Ising model on the triangular lattice, with J₁, J₃, J₄, J₅, J₆ and J₇

The infinite triangular lattice consists of the integer points (x, y), with metric R² = x² + xy + y². Each site has a spin σ = ±1, and H = Σ J σᵢσⱼ, counting each pair once, with couplings labelled by symmetry class.

class | R² | example | pairs per site
1 | 1 | (0,0) to (1,0) | 3
3 | 4 | (0,0) to (2,0) | 3
4 | 7 | (0,0) to (2,1) | 6
5 | 9 | (0,0) to (3,0) | 3
6 | 12 | (0,0) to (2,2) | 3
7 | 13 | (0,0) to (3,1) | 6

Bound the ground-state energy per site, E₀, for (J₁, J₃, J₄, J₅, J₆, J₇) = (3, 1, −1, 1, 1, 1), (−6, −1, −1, 1, 1, 1), (12, 3, 2, 11, 9, −3) and (20, 4, 6, 3, 3, −1).

With spatial averages C = ⟨σᵢσⱼ⟩, the energy per site is E = 3J₁C₁ + 3J₃C₃ + 6J₄C₄ + 3J₅C₅ + 3J₆C₆ + 6J₇C₇. An inequality that holds in every state of a small cluster can be averaged over all the cluster's symmetry images. That makes it a linear constraint on these moments in any configuration, periodic or not. Below, a, b, c, … are the values on a cluster's sites, in order, and brackets give the classes of their pairs. Each step adds a constraint that the last optimum violates, and minimizes E again. The steps were picked from a wider search, with the final certificate known.

For (3, 1, −1, 1, 1, 1), E = 9C₁ + 3C₃ − 6C₄ + 3C₅ + 3C₆ + 6C₇. Term by term, E ≥ −30 at the moments (C₁, C₃, C₄, C₅, C₆, C₇) = (−1, −1, 1, −1, −1, −1).
On the triangle a (1,−2), b (3,0), c (0,1) [ac, bc in class 4; ab in 6], ⟨(a+b−c)²⟩ = 3 − 4C₄ + 2C₆ ≥ 1, as the sum is odd, so L₁ = 1 − 2C₄ + C₆ ≥ 0. It was −2 at the last optimum; now linear programming gives E ≥ −24 at (−1, −1, 1, −1, 1, −1).
On the equilateral triangle a (0,0), b (1,0), c (0,1) [all pairs in class 1], (a+b+c)² ≥ 1 gives L₂ = 1 + 3C₁ ≥ 0. It was −2; now E ≥ −18 at (−1/3, −1, 1, −1, 1, −1).
On (1,−3), (−3,0), (0,1) [all pairs in class 7], (a+b+c)² ≥ 1 gives L₃ = 1 + 3C₇ ≥ 0. It was −2; now E ≥ −14 at (−1/3, −1, 1, −1, 1, −1/3).
On (0,0), (3,0), (0,3) [all pairs in class 5], (a+b+c)² ≥ 1 gives L₄ = 1 + 3C₅ ≥ 0. It was −2; now E ≥ −12 at (−1/3, −1, 1, −1/3, 1, −1/3).
On (0,0), (2,0), (0,2) [all pairs in class 3], (a+b+c)² ≥ 1 gives L₅ = 1 + 3C₃ ≥ 0. It was −2; now E ≥ −10 at (−1/3, −1/3, 1, −1/3, 1, −1/3).
The certificate is E + 10 = 3L₁ + 3L₂ + 2L₃ + L₄ + L₅, in which no term is negative. From above, a search of periodic cells suggests σ = −1 only where x − y ≡ 0, 1 mod 4 (4-site cell). Per cell 8 of 12, 8 of 12, 8 of 24, 8 of 12, 8 of 12 and 16 of 24 pairs are antiparallel, and the moments are (−1/3, −1/3, 1/3, −1/3, −1/3, −1/3), so E₀ = −10.
Relative to the ordering energy (a uniformly random configuration’s energy minus this one’s), 10, the gap went 200%, 140%, 80%, 40%, 20%, 0, and dropping one constraint reopens it to 60% (L₁), 60% (L₂), 40% (L₃), 20% (L₄) or 20% (L₅). The simpler choice of σ = −1 only where y ≡ 0 mod 2 (2-site cell) has moments (−1/3, 1, −1/3, −1/3, 1, −1/3), so the certificate's nonzero terms are L₁ = 8/3 and L₅ = 4, and it lies 3·(8/3) + 4 = 12 above the lower bound.

For (−6, −1, −1, 1, 1, 1), E = −18C₁ − 3C₃ − 6C₄ + 3C₅ + 3C₆ + 6C₇. With L₁ to L₅, E ≥ −27 at (1, 1, 1, −1/3, 1, −1/3).
On (0,0), (1,0), (3,1) [ab in 1; bc in 4; ac in 7], (a−b+c)² ≥ 1 gives L₆ = 1 − C₁ − C₄ + C₇ ≥ 0. It was −4/3; now E ≥ −25 at (1, 1, 0, −1/3, −1, 0).
On (0,0), (1,0), (3,0) [ab in 1; bc in 3; ac in 5], (a−b+c)² ≥ 1 gives L₇ = 1 − C₁ − C₃ + C₅ ≥ 0. It was −4/3; now E ≥ −21 at (1, 1, 0, 1, −1, 0).
On (0,0), (1,0), (2,2) [ab in 1; bc in 4; ac in 6], (a−b+c)² ≥ 1 gives L₈ = 1 − C₁ − C₄ + C₆ ≥ 0. It was −1; now E ≥ −19 at (1, 1, −1/3, 1, −1/3, −1/3).
On (0,0), (0,1), (2,1) [ab in 1; bc in 3; ac in 4], (a−b+c)² ≥ 1 gives L₉ = 1 − C₁ − C₃ + C₄ ≥ 0. It was −4/3, but (1, −1/3, −1/3, −1/3, −1/3, −1/3) still reaches −19.
On (0,0), (1,0), (2,0) [ab, bc in 1; ac in 3], (a−b+c)² ≥ 1 gives L₁₀ = 1 − 2C₁ + C₃ ≥ 0. It was −4/3; now E ≥ −16 at (2/3, 1/3, 0, 0, −1/3, −1/3).
The certificate is E + 16 = (1/4)L₃ + (21/4)L₆ + 3L₇ + 3L₈ + (9/4)L₉ + (9/4)L₁₀. Take σ = −1 only where y ≡ 0, 1, 2, 3 mod 8 (8-site cell). Per cell 4 of 24, 8 of 24, 24 of 48, 12 of 24, 16 of 24 and 32 of 48 pairs are antiparallel, which matches the optimum, so E₀ = −16.
Relative to the ordering energy, 16, the gap went 69%, 56%, 31%, 19%, 19%, 0, and dropping one constraint reopens it to 2.1% (L₃), 44% (L₆), 19% (L₇), 13% (L₈), 19% (L₉) or 19% (L₁₀). For general couplings the multipliers are (J₁ + 2J₃ + 6J₄ + 3J₅ + 4J₆ + 8J₇)/4 on L₃, (−3J₁ − 6J₃ − 18J₄ − 9J₅ − 12J₆)/4 on L₆, 3J₅ on L₇, 3J₆ on L₈, (6J₄ − 3J₁ − 6J₃ − 9J₅)/4 on L₉ and (6J₃ + 6J₄ + 3J₅ − 3J₁)/4 on L₁₀. Varying J₅ alone, the proof holds for 2/3 ≤ J₅ ≤ 2. Below 2/3 the structure is beaten by σ = +1 everywhere, with moments (1, 1, 1, 1, 1, 1).

For (12, 3, 2, 11, 9, −3), E = 36C₁ + 9C₃ + 12C₄ + 33C₅ + 27C₆ − 18C₇. With L₁ to L₁₀, E ≥ −83 at (−1/3, −1/3, −1, −1/3, −1, 1).
On (2,−2), (−2,0), (0,2) [all pairs in class 6], (a+b+c)² ≥ 1 gives L₁₁ = 1 + 3C₆ ≥ 0. It was −2; now E ≥ −65 at (−1/3, −1/3, −1, −1/3, −1/3, 1).
On (0,0), (3,1), (1,3) [bc in 3; ab, ac in 7], (b+c−a)² ≥ 1 gives L₁₂ = 1 + C₃ − 2C₇ ≥ 0. It was −4/3; now E ≥ −53 at (−1/3, −1/3, −1, −1/3, −1/3, 1/3).
On (3,0), (0,1), (1,3) [all pairs in class 4], (a+b+c)² ≥ 1 gives L₁₃ = 1 + 3C₄ ≥ 0. It was −2; now E ≥ −45 at (−1/3, −1/3, −1/3, −1/3, −1/3, 1/3).
On a (0,−1), b (−1,0), c (2,0), d (1,1), e (0,2) [ab, cd, de in 1; ce in 3; ac, ad, bd, be in 4; ae, bc in 5], ⟨(a+b+c+d+e)²⟩ = 5 + 6C₁ + 2C₃ + 8C₄ + 4C₅ ≥ 1, so L₁₄ = 2 + 3C₁ + C₃ + 4C₄ + 2C₅ ≥ 0. It was −4/3, but (−1/3, 1, −1/3, −1/3, −1/3, 1) still reaches −45.
On (0,0), (3,1), (0,2) [ac in 3; bc in 4; ab in 7], (b+c−a)² ≥ 1 gives L₁₅ = 1 − C₃ + C₄ − C₇ ≥ 0. It was −4/3; now E ≥ −299/7 at (−1/3, 5/21, −1/7, −1/3, −1/3, 13/21).
On (1,0), (−3,1), (0,2) [ac in a further class 2, with R² = 3; ab, bc in 7], (a−b+c)² ≥ 1 gives 1 − 2C₇ + C₂ ≥ 0. On a (0,0), b (2,0), c (1,1), d (0,2), e (2,2) [bc, cd in 1; ac, ce in 2; ab, ad, bd, be, de in 3; ae in 6], ⟨(b+c+d−a−e)²⟩ = 5 + 4C₁ − 6C₃ + 2C₆ − 4C₂ ≥ 1, so 2 + 2C₁ − 3C₃ + C₆ − 2C₂ ≥ 0. Adding these two with weights 2 and 1 cancels C₂ and leaves L₁₆ = 4 + 2C₁ − 3C₃ + C₆ − 4C₇ ≥ 0. It was −4/21; now E ≥ −213/5 at (−1/3, 1/5, −2/15, −1/3, −1/3, 3/5).
The certificate is E + 213/5 = (43/5)L₂ + 9L₄ + (44/5)L₁₁ + (39/5)L₁₂ + 3L₁₄ + (3/5)L₁₆. Take σ = −1 only where 3x − y ≡ 0, 1, 2, 3, 7, 8, 9, 14, 15, 16 mod 20 (20-site cell). Per cell 40 of 60, 24 of 60, 68 of 120, 40 of 60, 40 of 60 and 24 of 120 pairs are antiparallel, which matches the optimum, so E₀ = −213/5.
Relative to the ordering energy, 213/5, the gap went 95%, 53%, 24%, 5.6%, 5.6%, 0.27%, 0, and dropping one constraint reopens it to 33% (L₂), 42% (L₄), 41% (L₁₁), 24% (L₁₂), 5.6% (L₁₄) or 0.27% (L₁₆). For general couplings the multipliers are (10J₁ + 4J₃ − 17J₄ + 4J₇)/10 on L₂, J₅ − J₄ on L₄, (2J₃ − J₄ + 10J₆ + 2J₇)/10 on L₁₁, (6J₃ − 3J₄ − 9J₇)/5 on L₁₂, 3J₄/2 on L₁₄ and (3J₄ − 6J₃ − 6J₇)/10 on L₁₆. Varying J₃ alone, the proof holds for −7/2 ≤ J₃ ≤ 4. Above 4 the structure is beaten by σ = −1 only where x − y ≡ 0, 1, 3, 5, 8, 10 mod 12 (12-site cell), with moments (−1/3, 1/9, −1/9, −1/3, −1/3, 5/9).

For (20, 4, 6, 3, 3, −1), E = 60C₁ + 12C₃ + 36C₄ + 9C₅ + 9C₆ − 6C₇. With L₁ to L₁₆, E ≥ −38 at (−1/3, −1/3, −1/3, 1/3, −1/3, 1/3).
On a (0,−2), b (2,−2), c (0,−1), d (1,−1), e (−2,0), f (−1,0), g (0,0), k (1,0), l (2,0), m (−1,1), o (0,1), p (−2,2), r (0,2), add these lines, whose means follow the arrows:
  2(cg + dg + fg + gk + gm + go) + ac + bd + cd + cf + dk + ef + fm + kl + ko + mo + mp + or → 24C₁
  2(ag + bg + eg + gl + gp + gr) → 12C₃
  ak + am + bf + bo + cl + cp + de + dr + eo + fr + kp + lm → 12C₄
  ao + bm + cr + dp + ek + fl → 6C₅
  2(al + ap + be + br + er + lp) → 12C₆
Over 2¹³ states the least sum is −14, so L₁₇ = 7 + 12C₁ + 6C₃ + 6C₄ + 3C₅ + 6C₆ ≥ 0. It was −2; now E ≥ −36 at (−1/3, 1/9, −1/3, 1/9, −1/3, 5/9).
On a (0,−1), b (1,−1), c (2,−1), d (3,−1), e (−1,0), f (0,0), g (2,0), k (3,0), l (−1,1), m (2,1), o (−1,2), p (0,2), r (1,2), s (−1,3), t (0,3), add:
  ab + ae + af + bc + bf + cd + cg + dg + dk + ef + el + fl + gk + gm + km + lo + mr + op + os + pr + ps + pt + rt + st → 24C₁
  ac + bd + eo + fg + fp + gp + kr + ls + mt → 9C₃
  ag + ao + bk + bm + bo + bp + ce + cl + cp + cr + df + dr + ep + fm + fr + fs + gl + go + gt + kp + lr + lt + mo + ms → 24C₄
  ap + br + co + dp + eg + fk + ft + gs + lm → 9C₅
  −(ar + bt + cs + do + em + kl) → −6C₇
Over 2¹⁵ states the least sum is −16, so L₁₈ = 16 + 24C₁ + 9C₃ + 24C₄ + 9C₅ − 6C₇ ≥ 0. It was −4/3; now E ≥ −35 at (−1/3, 0, −1/3, 1/3, −1/3, 1/2).
On a (1,−1), b (2,−1), c (3,−1), d (0,0), e (1,0), f (2,0), g (3,0), k (−1,1), l (0,1), m (1,1), o (2,1), p (3,1), r (−1,2), s (0,2), t (1,2), u (2,2), v (−1,3), w (0,3), β (1,3), add:
  4(ae + cf + kl + op + sv + tβ) + 2(ab + ad + bc + be + bf + cg + de + dk + dl + ef + el + em + fg + fm + fo + go + gp + kr + lm + lr + ls + mo + ms + mt + ot + ou + pu + rs + rv + st + sw + tu + tw + uβ + vw + wβ) → 96C₁
  2(am + cm + km + mp + mv + mβ) → 12C₃
  4(ao + as + cl + ct + ep + ev + fk + fβ + kt + lβ + ov + ps) + 3(ag + ar + bk + bp + cd + cu + dv + gβ + kw + pw + rβ + uv) + 2(bs + bt + do + dt + eu + ew + fr + fw + gl + gs + lu + or) → 108C₄
  2(at + cs + eβ + fv + ko + lp) − 2(br + bu + dg + dw + gw + ru) → 0, in class 5
  4(ap + av + bw + ck + cβ + du + gr + kβ + pv) → 36C₆
  −(au + aw + bv + bβ + cr + cw + dp + dβ + gk + gv + ku + pr) → −12C₇
  2(eo + es + fl + ft + lt + os) − 2(bd + bg + dr + gu + rw + uw) → 0, in class 2
Over 2¹⁹ states the least sum is −64, so L₁₉ = 16 + 24C₁ + 3C₃ + 27C₄ + 9C₆ − 3C₇ ≥ 0. It was −11/2; now E ≥ −97/3 at (−1/3, 1/9, −5/36, −5/18, −1/3, 19/36).
On a cluster of 19 sites, optimized weights (not listed), checked on all 2¹⁹ states, give L₂₀ = 28 + 51C₁ + 4C₃ + 36C₄ + 2C₅ + 19C₆ ≥ 0. It was −4/9; now E ≥ −2872/89 at (−1/3, 7/267, −13/89, −49/267, −77/267, 137/267).
The certificate is E + 2872/89 = (569/89)L₂ + (18/89)L₁₂ + (47/89)L₁₇ + (70/89)L₁₈ + (26/89)L₁₉ + (15/89)L₂₀. Take σ = −1 only where x − y ≡ 0, 1, 3, 5, 8, 10 mod 12 (12-site cell). Per cell 24 of 36, 16 of 36, 40 of 72, 24 of 36, 24 of 36 and 16 of 72 pairs are antiparallel, and the moments are (−1/3, 1/9, −1/9, −1/3, −1/3, 5/9), so −2872/89 ≤ E₀ ≤ −32. The gap, (26/89)·(2/3) + (15/89)·(4/9) = 24/89, comes from L₁₉ = 2/3 and L₂₀ = 4/9. The search did not close it.
Relative to the ordering energy, 32, the gap went 19%, 13%, 9.4%, 1.0%, 0.84%, and dropping one constraint widens it to 37% (L₂), 0.94% (L₁₂), 3.3% (L₁₇), 3.1% (L₁₈), 2.0% (L₁₉) or 1.0% (L₂₀). The simpler choice of σ = −1 only where x − y ≡ 0, 2, 4 mod 7 (7-site cell) has moments (−1/3, 5/21, −1/7, −1/3, −1/7, 13/21), so the certificate's nonzero terms are L₁₇ = 12/7, L₁₉ = 12/7 and L₂₀ = 24/7, and it lies (47/89)·(12/7) + (26/89)·(12/7) + (15/89)·(24/7) = 1236/623 above the lower bound.

The searches whose results were kept took 4 s.